Masses 1 and 5 with charges 1 and 2 in a 3D trap, at coupling 0.2

In the 3D continuum (ħ = 1), with no exchange symmetry imposed,
H = p₁²/2 + p₂²/10 + r₁²/2 + r₂² + 0.4/r₁₂.
Bound the lowest energy E.

Final and intermediate bounds are rounded outwards (lower ones down, upper ones up), with their coefficients rounded in the safe direction. Gaps come from the printed bounds.

1. No repulsion. Dropping the positive repulsion leaves independent oscillators, so E ≥ (3/2)(1 + √10/5) ≥ 2.4486.

2. Tangents. By convexity in r², g/r ≥ 3g/(2d) − gr²/(2d³):
d = 1.5: 0.4/r₁₂ ≥ 0.4 − 0.119r₁₂²/2
The potential is then at least 0.4 + Σ Kᵢⱼrᵢ·rⱼ/2, with K = [0.881, 0.119; 0.119, 1.881].

3. A sum of squares. For symmetric B and the mass matrix M, Σ ‖(∇ⱼ + (Br)ⱼ)ψ‖²/(2mⱼ) ≥ 0 says that the kinetic energy plus r·BM⁻¹Br/2 is at least (3/2)Σ Bᵢᵢ/mᵢ. B = [0.93, 0.08; 0.08, 3.05] leaves
K − BM⁻¹B = [0.01482, −0.0042; −0.0042, 0.0141],
which is diagonally dominant, hence nonnegative. Dropping it, E ≥ 0.4 + (3/2)(0.93 + 3.05/5) = 2.71.

4. A Gaussian trial state. In exp(−r·Cr/20), ⟨pᵢ²⟩ = 0.15Cᵢᵢ, and each Cartesian component has the covariance 5C⁻¹. A component of rᵢⱼ has the variance σ² = 5(C⁻¹ᵢᵢ + C⁻¹ⱼⱼ − 2C⁻¹ᵢⱼ), and ⟨1/rᵢⱼ⟩ = √(2/π)/σ. Take C = [9, 1; 1, 30], whose leading minors are 9, 269, with C⁻¹ = [30, −1; −1, 9]/269.
Kinetic energy: 0.075(9 + 30/5) = 1.125
Trap: (15/2)(30 + 2·9)/269 ≤ 1.33829
Repulsion: √(107.6/π)·(0.4/√41) ≤ 0.36560
So E ≤ 1.125 + 1.33829 + 0.36560 ≤ 2.8289.

Result: 2.71 ≤ E ≤ 2.8289. The gap is 31.3% of the trial energy's rise above step 1, 0.3803.

Second case. With no exchange symmetry imposed,
H = p₁²/2 + p₂²/10 + r₁²/2 + r₂² + 1/r₁₂.

1. No repulsion. Dropping the positive repulsion leaves independent oscillators, so E ≥ (3/2)(1 + √10/5) ≥ 2.448.

2. Tangents. By convexity in r², g/r ≥ 3g/(2d) − gr²/(2d³):
d = 1.6: 1/r₁₂ ≥ 0.9375 − 0.245r₁₂²/2
The potential is then at least 0.9375 + Σ Kᵢⱼrᵢ·rⱼ/2, with K = [0.755, 0.245; 0.245, 1.755].

3. A sum of squares. B = [0.86, 0.17; 0.17, 2.93] leaves
K − BM⁻¹B = [0.00962, −0.00082; −0.00082, 0.00912],
which is diagonally dominant, hence nonnegative. Dropping it, E ≥ 0.9375 + (3/2)(0.86 + 2.93/5) ≥ 3.106.

4. A Gaussian trial state. Take C = [8, 2; 2, 29], whose leading minors are 8, 228, with C⁻¹ = [29, −2; −2, 8]/228.
Kinetic energy: 0.075(8 + 29/5) = 1.035
Trap: (15/2)(29 + 2·8)/228 ≤ 1.4803
Repulsion: √(91.2/π)·(1/√41) ≤ 0.8415
So E ≤ 1.035 + 1.4803 + 0.8415 ≤ 3.357.

Result: 3.106 ≤ E ≤ 3.357. The gap is 27.6% of the trial energy's rise above step 1, 0.909.

Third case. With no exchange symmetry imposed,
H = p₁²/2 + p₂²/10 + r₁²/2 + r₂² + 2/r₁₂.

1. No repulsion. As in the last case.

2. Tangents. By convexity in r², g/r ≥ 3g/(2d) − gr²/(2d³):
d = 1.7: 2/r₁₂ ≥ 1.7647 − 0.408r₁₂²/2
The potential is then at least 1.7647 + Σ Kᵢⱼrᵢ·rⱼ/2, with K = [0.592, 0.408; 0.408, 1.592].

3. A sum of squares. B = [0.75, 0.31; 0.31, 2.72] leaves
K − BM⁻¹B = [0.01028, 0.00686; 0.00686, 0.01622],
which is diagonally dominant, hence nonnegative. Dropping it, E ≥ 1.7647 + (3/2)(0.75 + 2.72/5) ≥ 3.705.

4. A Gaussian trial state. Take C = [7, 4; 4, 27], whose leading minors are 7, 173, with C⁻¹ = [27, −4; −4, 7]/173.
Kinetic energy: 0.075(7 + 27/5) = 0.93
Trap: (15/2)(27 + 2·7)/173 ≤ 1.7775
Repulsion: √(69.2/π)·(2/√42) ≤ 1.4484
So E ≤ 0.93 + 1.7775 + 1.4484 ≤ 4.156.

Result: 3.705 ≤ E ≤ 4.156. The gap is 26.4% of the trial energy's rise above step 1, 1.708.